Bounds on the charge gap of a seven-site cluster with seven bonds in the Hubbard model

The seven sites have one orbital each, and the seven bonds are 1–2–3–4–5, 2–6, 2–7 and 3–5. The Hamiltonian is H = −t Σ hᵢⱼ + U Σ nᵢ↑nᵢ↓, where hᵢⱼ = Σσ (c†ᵢσ cⱼσ + h.c.) hops along a bond. Here t = −1 and U = 4, so energies are in units of |t|.

E(N) is the lowest energy of this finite lattice model with N electrons and any spin. We bound Δ = E(8) + E(6) − 2E(7).

Bounds are rounded outwards (lower ones down, upper ones up). Differences and percentages come from the printed numbers.

The one-electron levels are −2.107, −1, −0.788, 0 (twice), 1.526 and 2.369, so seven free electrons leave an open shell, with one in the two orbitals at 0.

energy | N = 6 | N = 7 | N = 8 | second difference
free electrons | −7.790 | −7.790 | −7.790 | 0.000
least interaction energy | 0 | 0 | 4 | 4
best determinant found (upper bounds) | −3.875 | −2.805 | −0.399 | 1.336
Lanczos vector (upper bounds) | −4.187 | −3.301 | −1.095 | 1.320

The Lanczos vectors have spins 2, 3/2 and 1. To prove Δ > 0, lower bounds on E(6) and E(8) must add up to more than 2×(−3.301) = −6.602. For each N we minimize ⟨H⟩ over moments for which ⟨A†B⟩ is a positive semidefinite matrix and ⟨A†(Σnᵢ − N)⟩ = 0, averaging over the 12 permutations of the sites that preserve H, and verify the dual solution in interval arithmetic. For N = 7 every multiplet has a member with total Sᶻ = ½, so that is fixed too. At odd N, operators that lead to an impossible sector are set to annihilate the state. Rung 0 draws A and B from 1, cᵢσ, nᵢ, nᵢ↑nᵢ↓, cᵢ↑cᵢ↓ and the spins Sᵢ, and each later rung adds a family, all together with adjoints, spin-rotated images and i ↔ j.

rung | added | most moments | seconds | E(6) ≥ | E(7) ≥ | E(8) ≥ | Δ ≥ | Δ ≤
0 | – | 110 | 0.1 | −6.898 | −6.898 | −3.790 | −4.086 | 8.514
1 | nᵢ↓cᵢ↑ on the 7 sites | 154 | 0.1 | −5.277 | −4.250 | −1.653 | −0.328 | 3.218
2 | Sᶻᵢcⱼ↑ + S⁻ᵢcⱼ↓ on the 7 bonds | 281 | 0.3 | −4.523 | −3.515 | −1.295 | 0.784 | 1.748
3 | Sᶻᵢcₖ↑ + S⁻ᵢcₖ↓ on the 8 pairs i, k two bonds apart | 453 | 0.7 | −4.442 | −3.442 | −1.169 | 0.991 | 1.602
4 | nᵢcⱼ↑ on the 7 bonds | 639 | 1.2 | −4.375 | −3.410 | −1.144 | 1.083 | 1.538
5 | c†ᵢσ cⱼσ′ and cᵢσ cⱼσ′ on the 7 bonds | 727 | 1.6 | −4.371 | −3.407 | −1.142 | 1.089 | 1.532
6 | c†ⱼ↓cᵢ↑cᵢ↓ on the 7 bonds | 924 | 2.2 | −4.309 | −3.360 | −1.123 | 1.170 | 1.438
7 | the spin-½ parts of c†cc, one factor per site, on the 9 connected triples | 1504 | 10 | −4.249 | −3.329 | −1.103 | 1.250 | 1.376

Rung 2 is the first to prove Δ > 0. By the last, seven electrons are favoured over both 6 and 8 for every chemical potential between −3.301 + 4.249 = 0.948 and −1.103 + 3.301 = 2.198. The last brackets on the three energies are 0.062, 0.028 and 0.008 wide, which makes that on Δ 0.126 wide, or 9.5% of the trial states' |Δ|.

Rung 7 gives these bounds when it is told less about the sector.

rung 7 with | E(6) ≥ | E(7) ≥ | E(8) ≥ | Δ ≥ | Δ ≤
no condition on Sᶻ | −4.249 | −3.331 | −1.103 | 1.250 | 1.380
only ⟨Σnᵢ⟩ = N | −4.249 | −3.331 | −1.103 | 1.250 | 1.380

These are some of the last rung's uncertified moments, with the symmetry-averaged trial states' in brackets.

moment | N = 6 | N = 7 | N = 8
⟨n₁⟩ | 0.881 (0.953) | 0.994 (0.992) | 1.025 (1.024)
⟨n₂⟩ | 0.815 (0.873) | 0.981 (0.975) | 1.045 (1.042)
⟨n₃⟩ | 0.862 (0.783) | 0.975 (0.952) | 1.305 (1.309)
⟨n₄⟩ | 0.839 (0.743) | 1.031 (1.048) | 1.288 (1.289)
Σ⟨nᵢ↑nᵢ↓⟩ | 0.290 (0.284) | 0.543 (0.561) | 1.407 (1.410)

Around other electron numbers, rung 7 gives:

N | E(N) ≥ | E(N) ≤ | Δ ≥ | trial Δ | Δ ≤
3 | −4.531 | −4.530 | – | – | –
4 | −4.984 | −4.982 | 0.695 | 0.732 | 0.736
5 | −4.738 | −4.702 | 0.171 | 0.235 | 0.307
6 | −4.249 | −4.187 | 0.307 | 0.371 | 0.495
7 | −3.329 | −3.301 | 1.250 | 1.320 | 1.376
8 | −1.103 | −1.095 | 1.084 | 1.117 | 1.133
9 | 2.223 | 2.228 | 0.376 | 0.385 | 0.395
10 | 5.935 | 5.936 | 1.034 | 1.040 | 1.042
11 | 10.683 | 10.684 | – | – | –